Lower bounds from smaller clusters, for α K⁻ π⁻ μ⁻

Four point charges move in continuous three-dimensional space, with H = Σ pᵢ²/2mᵢ + Σᵢ<ⱼ qᵢqⱼ/rᵢⱼ and ħ = 1. Particles 1 to 4 are α, K⁻, π⁻, μ⁻, with charges +2, −1, −1, −1 and masses 35.28, 4.672, 1.321, 1 in muon masses, so that energies are in muonic hartree. Only Coulomb forces act, and nothing decays. E is the bottom of the spectrum, at zero total momentum. Labels such as 12 name groups of particles. Bound E by splitting H.

Bounds are rounded outwards (lower ones down, upper ones up), with each ν in the sums over pairs rounded down. Gaps, and percentages of them, come from the printed numbers.

If H is split into pieces, E is at least the sum of their ground energies. An attraction −g/r with kinetic energy νk²/2, where the momentum k is conjugate to the separation, has the ground energy −g²/(2ν). An isolated pair has ν = 1/mᵢ + 1/mⱼ:
attracting pairs | g | ν | energy alone
12 | 2 | 1/35.28 + 1/4.672 | −8.251
13 | 2 | 1/35.28 + 1/1.321 | −2.547
14 | 2 | 1/35.28 + 1 | −1.945

Drop the repulsions (23, 24, 34) and divide each particle's kinetic energy equally among its attractions. Rounded down, the pairs get ν₁₂ = 0.2234; ν₁₃ = 0.7664; ν₁₄ = 1.009, so E ≥ −½[4/0.2234 + 4/0.7664 + 4/1.009] ≥ −13.545. Better, particle 1 gives all to 12. Then ν₁₂ = 0.2423; ν₁₃ = 0.7570; ν₁₄ = 1, and E ≥ −½[4/0.2423 + 4/0.7570 + 4/1] ≥ −12.897.

At zero total momentum p₁ can be eliminated, and any combination Σcₙpₙ with cⱼ − cᵢ = 1 (and c₁ = 0) is conjugate to the separation of i and j. A semidefinite program picks
k₁₂ = p₂ + 0.089p₃ + 0.094p₄, ν₁₂ = 0.242
k₁₃ = 0.009p₂ + p₃ + 0.019p₄, ν₁₃ = 0.782
k₁₄ = 0.005p₂ + 0.011p₃ + p₄, ν₁₄ = 1.024
To three decimals, Σνk² is 0.242p₂² + 0.784p₃² + 1.026p₄² + 0.057p₂·p₃ + 0.056p₂·p₄ + 0.056p₃·p₄, and twice the kinetic energy is 0.242p₂² + 0.785p₃² + 1.028p₄² + 0.057p₂·p₃ + 0.057p₂·p₄ + 0.057p₃·p₄. Unrounded, the latter minus the former is positive semidefinite. So E ≥ −½[4/0.242 + 4/0.782 + 4/1.024] ≥ −12.776.

A triple can also keep part of a repulsion. Each takes a positive part of the kinetic form, which fixes its three ν (rounded here, with their shares of the isolated values; the rest of each is spent in triples that lack that pair). Its energy is at least inf (hφ)/φ for its Hamiltonian h and any φ > 0 (Barta). Here log φ is a polynomial of 255 terms in compactified distances, and Bernstein expansions verify the infimum. With optimized shares:
123: potential −1.38/r₁₂ − 1.24/r₁₃ + 1/r₂₃, with ν₁₂ = 0.1666 (69%), ν₁₃ = 0.2814 (36%), ν₂₃ = 0.3865 (40%). Its pair 12 alone would have −5.715, and the triple is above −5.8833.
124: potential −0.62/r₁₂ − 1.04/r₁₄ + 1/r₂₄, with ν₁₂ = 0.07574 (31%), ν₁₄ = 0.22299 (22%), ν₂₄ = 0.27191 (22%). Its pair 12 alone would have −2.538, and the triple is above −2.5522.
134: potential −0.76/r₁₃ − 0.96/r₁₄ + 1/r₃₄, with ν₁₃ = 0.5039 (64%), ν₁₄ = 0.8040 (78%), ν₃₄ = 1.2561 (71%). Its pair 13 alone would have −0.5731, and the triple is above −0.5743.
So E ≥ −5.8833 − 2.5522 − 0.5743 ≥ −9.010.

From above, the separately calculated fragments 123 + 4 give E ≤ −8.951, which 200 correlated Gaussians don't improve. Relative to that energy:
pieces | E ≥ | gap | seconds
pairs, equal shares | −13.545 | 51% | –
pairs, tuned shares | −12.897 | 44% | –
pairs, mixed momenta | −12.776 | 43% | 0.02
triples | −9.010 | 0.66% | 47
Thus −9.010 ≤ E ≤ −8.951, from the row for triples. Triples close 98% of the gap that pairs leave.

The rest is uncertified. The triples' own trial energies add up to −8.975, so up to about 59% of their gap comes from bounding them, and the rest from the splitting. With the repulsions dropped, the best triples would give about −12.8. The last column is the loss, relative to |E|, of the best splitting without that triple and its copies.
triple | loss without it
123 | 20%
124 | 14%
134 | 5.6%